Th²⁶⁺ with a weaker or stronger exclusion principle

The thorium ion Th²⁶⁺ has 64 electrons and a fixed nucleus, with H = Σᵢ(−½∇ᵢ² − 90/rᵢ) + W (continuum, nonrelativistic, atomic units), where W sums 1/rᵢⱼ over 2016 pairs. Suppose that the electrons were fermions with g spin states: g = 2 is the real case, and g = 64 has the same lowest energy as bosons. Bound the lowest energy E(g) for g = 1, 2, 3, 6, 12 and 64.

Bounds on energies and on their ratios are rounded outwards (lower ones down, upper ones up). Gaps and percentages come from the printed numbers.

Without W, shell n holds gn² particles at −4050/n²:

g | shell populations | Σ 1/(2n²) | E(g) ≥
1 | 1, 4, 9, 16, 25, 9 | 21/8 | −21263
2 | 2, 8, 18, 32, 4 | 102/25 | −33048
3 | 3, 12, 27, 22 | 83/16 | −42019
6 | 6, 24, 34 | 71/9 | −63900
12 | 12, 48, 4 | 110/9 | −99000
64 | 64 | 32 | −259200

Smearing the 64 electrons to Gaussians of width s lowers their repulsion, and their difference from a screening charge (charges q shaped like exp(−r²/a²)) has a positive Coulomb energy. Dropping that square gives Onsager's inequality W ≥ Σᵢu(rᵢ) − D, with u(r) = maxₛ[Σq erf(r/√(a² + s²))/r − 1/(√(2π)s)] and D = ΣΣqq′/√(π(a² + a′²)). That leaves independent electrons, whose lowest levels we add up. This holds for every g, with g(2l + 1) places in each level of −½∇² − 90/r + u.

For g = 1, (q, a) = (2.7, 0.032), (9.3, 0.1), (22.4, 0.27), (29.1, 0.62) gives D ≤ 4776.19 and, per electron, the lower bounds 1s −3747.08, 2s −753.20, 2p³ −743.66, 3s −244.36, 3p³ −238.60, 3d⁵ −227.24, 4s −94.67, 4p³ −91.35, 4d⁵ −84.87, 4f⁷ −75.62, 5s −42.39, 5p³ −40.57, 5d⁵ −37.06, 5f⁷ −32.09, 5g⁹ −25.83, 6s −22.78, 6p³ −21.84, 6d⁵ −20.06, so E(1) ≥ −11145.13 − 4776.19 ≥ −15922. Hartree–Fock for 1s 2s 2p³ 3s 3p³ 3d⁵ 4s 4p³ 4d⁵ 4f⁷ 5s 5p³ 5d⁵ 5f⁷ 5g⁹ 6s 6p³ 6d⁵ gives E(1) ≤ −15745.

For g = 2, (q, a) = (2, 0.017), (6.8, 0.052), (17.7, 0.13), (36.9, 0.34) gives D ≤ 7655.29 (the unrounded sum of self-energies near 93.9, 355, 961, 1598 and cross terms near 281, 305, 245, 970, 823, 2025) and, per electron, the lower bounds 1s² −3581.52, 2s² −644.31, 2p⁶ −625.70, 3s² −181.52, 3p⁶ −172.04, 3d¹⁰ −153.85, 4s² −63.97, 4p⁶ −59.54, 4d¹⁰ −51.15, 4f¹⁴ −39.52, 5s² −30.61, 5p² −28.70, so E(2) ≥ −16808.22 − 7655.29 ≥ −24464. Hartree–Fock for [Kr] 4d¹⁰ 4f¹⁴ 5s² 5p² gives E(2) ≤ −24086.

For g = 3, (q, a) = (2.3, 0.014), (8.3, 0.045), (24.3, 0.12), (28.9, 0.34) gives D ≤ 9666.83 and, per electron, the lower bounds 1s³ −3458.75, 2s³ −575.97, 2p⁹ −549.49, 3s³ −153.47, 3p⁹ −141.62, 3d¹⁵ −119.15, 4s³ −55.63, 4p⁹ −50.91, 4d¹⁰ −42.40, so E(3) ≥ −21620.89 − 9666.83 ≥ −31288. Hartree–Fock for 1s³ 2s³ 2p⁹ 3s³ 3p⁹ 3d¹⁵ 4s³ 4p⁹ 4d¹⁰ gives E(3) ≤ −30746.

For g = 6, (q, a) = (3.2, 0.011), (3.8, 0.025), (20.2, 0.057), (36.8, 0.19) gives D ≤ 15201.65 and, per electron, the lower bounds 1s⁶ −3172.35, 2s⁶ −446.06, 2p¹⁸ −401.86, 3s⁶ −106.00, 3p¹⁸ −91.73, 3d¹⁰ −67.54, so E(6) ≥ −31906.48 − 15201.65 ≥ −47109. Hartree–Fock for 1s⁶ 2s⁶ 2p¹⁸ 3s⁶ 3p¹⁸ 3d¹⁰ gives E(6) ≤ −46133.

For g = 12, (q, a) = (4, 0.0089), (7.6, 0.019), (39, 0.065), (13, 0.15) gives D ≤ 25598.76 and, per electron, the lower bounds 1s¹² −2759.86, 2s¹² −288.18, 2p³⁶ −225.54, 3s⁴ −77.03, so E(12) ≥ −45004.04 − 25598.76 ≥ −70603. Hartree–Fock for 1s¹² 2s¹² 2p³⁶ 3s⁴ gives E(12) ≤ −68833.

For g = 64, (q, a) = (2.4, 0.0051), (17.4, 0.011), (31, 0.02), (13.2, 0.037) gives D ≤ 85747.13 (the unrounded sum of self-energies near 451, 10980, 19169, 1879 and cross terms near 3886, 4067, 957, 26665, 6714, 10978) and, per electron, the lower bounds 1s⁶⁴ −1258.39, so E(64) ≥ −80536.96 − 85747.13 ≥ −166285. Hartree–Fock for 1s⁶⁴ gives E(64) ≤ −160034. By hand, 64 copies of exp(−ζr) with ζ = 90 − 5 × 63/16 = 70.3125 give −64ζ²/2 ≤ −158203.

Each gap, split by evaluating the steps in the determinant, against its exchange and self-interaction energy X (uncertified):

g | gap | gap/upper bound's size | smearing loss | dropped square | the rest | X | gap/X
1 | 177 | 1.1% | 65 | 110 | 2 | 308 | 0.57
2 | 378 | 1.6% | 164 | 210 | 4 | 392 | 0.96
3 | 542 | 1.8% | 242 | 295 | 5 | 443 | 1.2
6 | 976 | 2.1% | 431 | 538 | 7 | 560 | 1.7
12 | 1770 | 2.6% | 756 | 1001 | 13 | 734 | 2.4
64 | 6251 | 3.9% | 2429 | 3773 | 49 | 1345 | 4.6

Thomas–Fermi theory would make E proportional to g^(2/3), which ratios of the bounds can test.

g | (g/2)^(2/3) | E(g)/E(2), certified | that scaling is
1 | 0.630 | 0.643 to 0.662 | too small
3 | 1.310 | 1.256 to 1.300 | too large
6 | 2.080 | 1.885 to 1.956 | too large
12 | 3.302 | 2.813 to 2.932 | too large
64 | 10.079 | 6.541 to 6.904 | too large

So the exclusion principle costs Th²⁶⁺ between 135570 and 142199 hartree.